Casimir bounds for spins 1 on a cuboctahedron

All 12 sites have spin s = 1. H = Σ J Sᵢ·Sⱼ over 24 bonds:
J = 1 on the path 1–2–…–12, 1–3, 1–6, 1–7, 2–8, 2–9, 3–5, 4–9, 4–10, 5–11, 6–11, 7–12, 8–12, 10–12
Bound E₀, the lowest of its 531,441 energies, by splitting H into solvable pieces.

Bounds are rounded outwards (lower ones down, upper ones up). Gaps, the slack and its shares come from the printed numbers.

If H is a sum of pieces, E₀ is at least the sum of their lowest eigenvalues. S(A) sums the spins on the sites A, so S(A)² = Σ s(s+1) + 2Σ Sᵢ·Sⱼ. Two such spins of sizes a and b, coupled to c (written a ⊗ b → c), have S(A)·S(B) = [c(c+1) − a(a+1) − b(b+1)]/2. Images are under the 48 symmetries generated by (1 2)(4 5)(6 9)(7 8)(10 11), (2 3)(4 9)(5 8)(6 7)(11 12) and (1 6 11 10 9 2)(3 7 5 12 4 8).

Minimizing each bond, E₀ ≥ −24×1×(1 + 1) = −48. That would need S₁·S(2,3,6,7) = −4×2 = −8, below its minimum −5.

A star is a site with some of its neighbours. A linear program shares the couplings among stars:
  0.5 S₁·S(2,3,6,7) ≥ −0.5×1×(4 + 1) = −2.5 [12 images]
Pairs in several pieces get their full J: 2×0.5 = 1 on 1–2 (and pairs equivalent by symmetry). So E₀ ≥ −12×2.5 = −30. No weights do better: ⟨Sᵢ·Sⱼ⟩ = −1.25 on 1–2, 1–3, 1–6, 1–7, 2–3, 2–8, 2–9, 3–4, 3–5, 4–5, 4–9, 4–10, 5–6, 5–11, 6–7, 6–11, 7–8, 7–12, 8–9, 8–12, 9–10, 10–11, 10–12, 11–12 obeys all such inequalities at this energy. But it makes S(1,2,3)² = 6 + 2×(−3×1.25) = −1.5, below its minimum 0.

Adding triangles:
  0.5 S(1,2,3)² ≥ 0 [8 images]
Subtract the squares' s(s+1) terms, 12×2 = 24. So E₀ ≥ −24. Bicliques such as S(1,5)·S(3,6) gain nothing.

S(A)², S(B)² and S(A)·S(B) commute, so mixed pieces are solvable too, bonded or not:
  −(1/63) S₁·S(2,5,8,11,12) + (1/252) S(2,5,8,11,12)² is least at 1 ⊗ 2 → 3: −(1/63)×2 + (1/252)×6 = −1/126 [48 images]
  −(4/63) S(1,2,3)·S(4,9,10) + (1/42) S(1,2,3)² + (1/42) S(4,9,10)² is least at 3 ⊗ 3 → 6: −(4/63)×9 + (1/42)×12 + (1/42)×12 = 0 [12 images]
  (8/21) S₁·S(2,3,6,7) + (4/63) S(2,3,6,7)² is least at 1 ⊗ 3 → 2: (8/21)×(−4) + (4/63)×12 = −16/21 [12 images]
Pairs in several pieces get their full J: 2×8/21 + 8/63 + 3×1/21 + 8×1/126 − 2×1/63 − 4/63 = 1 on 1–2; 8/63 + 8×1/126 − 4×1/63 − 2×4/63 = 0 on 1–4; 2×8/63 − 8×1/63 − 2×4/63 = 0 on 1–5; 16×1/126 − 2×4/63 = 0 on 1–10 (and pairs equivalent by symmetry). Subtract the squares' s(s+1) terms, (40/7)×2 = 80/7. So E₀ ≥ −48×1/126 − 12×16/21 − 80/7 = −440/21.

Any state's mean energy bounds E₀ from above. A collinear state with 2, 5, 7, 10 down frustrates 1–3, 1–6, 3–4, 4–9, 6–11, 8–9, 8–12, 11–12 and gives −16×1 + 8×1 = −8. In a coupled state Sᵢ acts as gᵢS(A) (projection theorem), with g = 1 at first. Joining A to B adds the energy K times the product S(A)·S(B), where K = Σ J gᵢgⱼ over the bonds between them:
  Align S(2,7) to 2: g = 1/2.
  Align S(9,12) to 2: g = 1/2.
  S₃ with S₄, 1 ⊗ 1 → 0: product (0 − 2 − 2)/2 = −2, K = 1, energy −2.
  S₅ with S₁₁, 1 ⊗ 1 → 1: product (2 − 2 − 2)/2 = −1, K = 1, energy −1; g scales by 1/2 and 1/2.
  S₁ with S(2,7), 1 ⊗ 2 → 1: product (2 − 2 − 6)/2 = −3, K = 2×1×(1/2) = 1, energy −3; g scales by (2 − 3)/2 = −1/2 and 3/2.
  S(9,12) with S₁₀, 2 ⊗ 1 → 1: product (2 − 6 − 2)/2 = −3, K = 2×1×(1/2) = 1, energy −3; g scales by (6 − 3)/2 = 3/2 and −1/2.
  S(1,2,7) with S₈, 1 ⊗ 1 → 1: product (2 − 2 − 2)/2 = −1, K = 2×1×(3/4) = 1.5, energy −1.5; g scales by 1/2 and 1/2.
  S(1,2,7,8) with S(9,10,12), 1 ⊗ 1 → 0: product (0 − 2 − 2)/2 = −2, K = 2×1×(3/8)×(3/4) + 2×1×(1/2)×(3/4) = 1.3125, energy −2.625.
  S(5,11) with S₆, 1 ⊗ 1 → 0: product (0 − 2 − 2)/2 = −2, K = 2×1×(1/2) = 1, energy −2.
So E₀ ≤ −2×2 − 1 − 2×3 − 1.5 − 2.625 = −15.125, with S = 0.

method | certified E₀ | relative gap to −17.620
24 bonds | ≥ −48.000 | 172%
+ 132 stars | ≥ −30.000 | 70%
+ 8 triangles | ≥ −24.000 | 36%
+ 6 bicliques | ≥ −24.000 | 36%
72 pieces as above | ≥ −20.953 | 19%
SDP, ⟨O†O⟩ ≥ 0 for O linear in the spins (4 moments, <0.1 s) | ≥ −24.001 | 36%
SDP, O quadratic (73 moments, 0.1 s) | ≥ −19.047 | 8.1%
collinear | ≤ −8.000 | 55%
coupled | ≤ −15.125 | 14%
matrix-product state (80 multiplets kept, S = 0, 2 s) | ≤ −17.620 | 0

Uncertified ⟨Sᵢ·Sⱼ⟩, averaged over images, in the matrix-product state (coupled state in brackets): −0.734 (−0.630) on 1–2. The last split's slack, −17.62 + 20.953 = 3.333, divides among its pieces by how far their means in that state (from unrounded correlations) exceed their minima:
piece | mean | minimum | share with images
−(4/63) S(1,2,3)·S(4,9,10) + (1/42) S(1,2,3)² + (1/42) S(4,9,10)² | 0.11 | 0 | 40%
(8/21) S₁·S(2,3,6,7) + (4/63) S(2,3,6,7)² | −0.677 | −16/21 | 31%
−(1/63) S₁·S(2,5,8,11,12) + (1/252) S(2,5,8,11,12)² | 0.013 | −1/126 | 30%
Rounding makes the shares total 101%.